Ground-state energy in 11 dimensions of jellium with the Riesz repulsion 1/r⁹

Identical classical particles lie in 11 dimensions at mean density 1, with the pair energy v(r) = 1/r⁹. A uniform neutralizing background removes the k = 0 Fourier component. Bound e₀, the infimum of the energy per particle e over all periodic configurations, with any cell and any number of particles in it.

Bounds are rounded outwards (lower ones down, upper ones up). Gaps come from the printed bounds.

The potential is a mixture of Gaussians, v = ∫ exp(−τr²) dμ with dμ = τ^(7/2) dτ/Γ(9/2). Each is positive and has a positive transform, so it contributes at least the larger of 0 and [(π/τ)^(11/2) − 1]/2, before the background is subtracted. So split v at τ = π into the narrow part s = Γ(9/2, πr²)/(Γ(9/2) r⁹) and the wide part w, with ŵ(k) = ∫₀^π (π/τ)^(11/2) exp(−π²k²/τ) dμ. Poisson summation gives
e = b + ½ Σ n s(r) + ½ Σ m ŵ(k),
where n is the mean number of partners at distance r, m ≥ 0 is the Bragg intensity at |k| > 0 (1 for each reciprocal vector of a lattice), and transforms use exp(−2πik·x). Both sums are nonnegative, as in Onsager's argument, so e₀ ≥ b = [−ŝ(0) − w(0)]/2 ≈ (−14.8433 − 3.2985)/2, which rounds down to −9.0709. Here v obeys Newton's theorem, so charges can be smeared over balls of unit volume instead. Their radius is a = 0.94404, and Lieb and Narnhofer's bound is −(121/26)/a⁹ ≥ −7.815.

The lowest six of 10 crystals, with both sums taken over all shells and their tails bounded:
crystal | first two r (n) | ½ Σ n s | first two k (m) | ½ Σ m ŵ | e, at most
A₁₁⁺⁴ | 1.433 (132), 1.52 (440) | 1.047 | 1.396 (132), 1.612 (990) | 0.621 | −7.402
A₁₁⁺³ | 1.396 (132), 1.612 (990) | 1.081 | 1.433 (132), 1.52 (440) | 0.612 | −7.377
D₁₁⁺ | 1.414 (220), 1.658 (1024) | 1.148 | 1.414 (220), 1.658 (1024) | 0.654 | −7.268
A₁₁⁺⁶ | 1.357 (132), 1.487 (132) | 1.397 | 1.345 (132), 1.648 (924) | 0.769 | −6.904
A₁₁⁺² | 1.345 (132), 1.648 (924) | 1.4296 | 1.357 (132), 1.487 (132) | 0.7606 | −6.880
D₁₁ | 1.328 (220), 1.878 (5302) | 2.3953 | 1.065 (22), 1.506 (220) | 1.5916 | −5.084

The sums can't both be small. For any radial Schwartz function g, Σ n g(r) − Σ m ĝ(k) = ĝ(0) − g(0), so g ≤ s and ĝ ≥ −ŵ give Cohn and Kumar's bound e₀ ≥ b + [ĝ(0) − g(0)]/2. One shell, the same in r and k, satisfies this identity for every cubic in x = πr² times e⁻ˣ if 8x² − 90x + 195 = 0 and n = m = eˣ/((4/11)x − 1). The larger root is x = 8.320, so r = 1.6274 and n = 2028. A cubic can thus gain at most (2028/2)(0.0006824 + 0.0004344), which rounds up to 1.14. With x = πr² and y = πk², the transform takes x, x², x³ times e⁻ˣ to 5.5 − y, 35.75 − 13y + y², 268.125 − 146.25y + 22.5y² − y³ times e⁻ʸ. So
g = (−0.3861 + 0.05234x + 0.1926x² − 0.01843x³) e⁻ˣ has
ĝ = (1.84567625 + 0.1392475y − 0.222075y² + 0.01843y³) e⁻ʸ.
Interval arithmetic proves both inequalities for this pair, which gains 1.115888125: e₀ ≥ −7.96.

Optimized polynomials, verified in the same way. Gaps are relative to the correlation energy, 7.402, by which the upper bound undercuts the 0 of uncorrelated particles. The shells (uncertified) are the first with a weight over 0.001 in the relaxed optimum, the cheapest n, m ≥ 0 that obey Poisson's formula to that degree. No configuration need have them.
degree | r (n) | k (m) | lower bound | gap | seconds
3 | 1.627 (2028) | 1.627 (2028) | −7.939 | 7.3% | 0.05
7 | 1.567 (1186), 2.191 (3.42×10⁴) | 1.567 (1186), 2.191 (3.42×10⁴) | −7.718 | 4.3% | 0.07
11 | 1.552 (1038), 2.12 (2.03×10⁴) | 1.552 (1038), 2.12 (2.03×10⁴) | −7.666 | 3.6% | 0.09
19 | 1.547 (991), 2.093 (1.65×10⁴) | 1.547 (991), 2.093 (1.65×10⁴) | −7.649 | 3.3% | 0.1
31 | 1.547 (986), 2.089 (1.60×10⁴) | 1.547 (986), 2.089 (1.60×10⁴) | −7.647 | 3.3% | 0.2
So −7.647 ≤ e₀ ≤ −7.402.

On the A₁₁⁺⁴ crystal, the slack n (s − g)/2 or m (ŵ + ĝ)/2 of the last g is shared as 23.9% at r = 1.433, 2.0% at r = 1.52, 16.9% at r = 1.755, 41.0% at k = 1.396, 8.2% at k = 1.612, 3.6% at k = 1.974 and 4.4% farther out.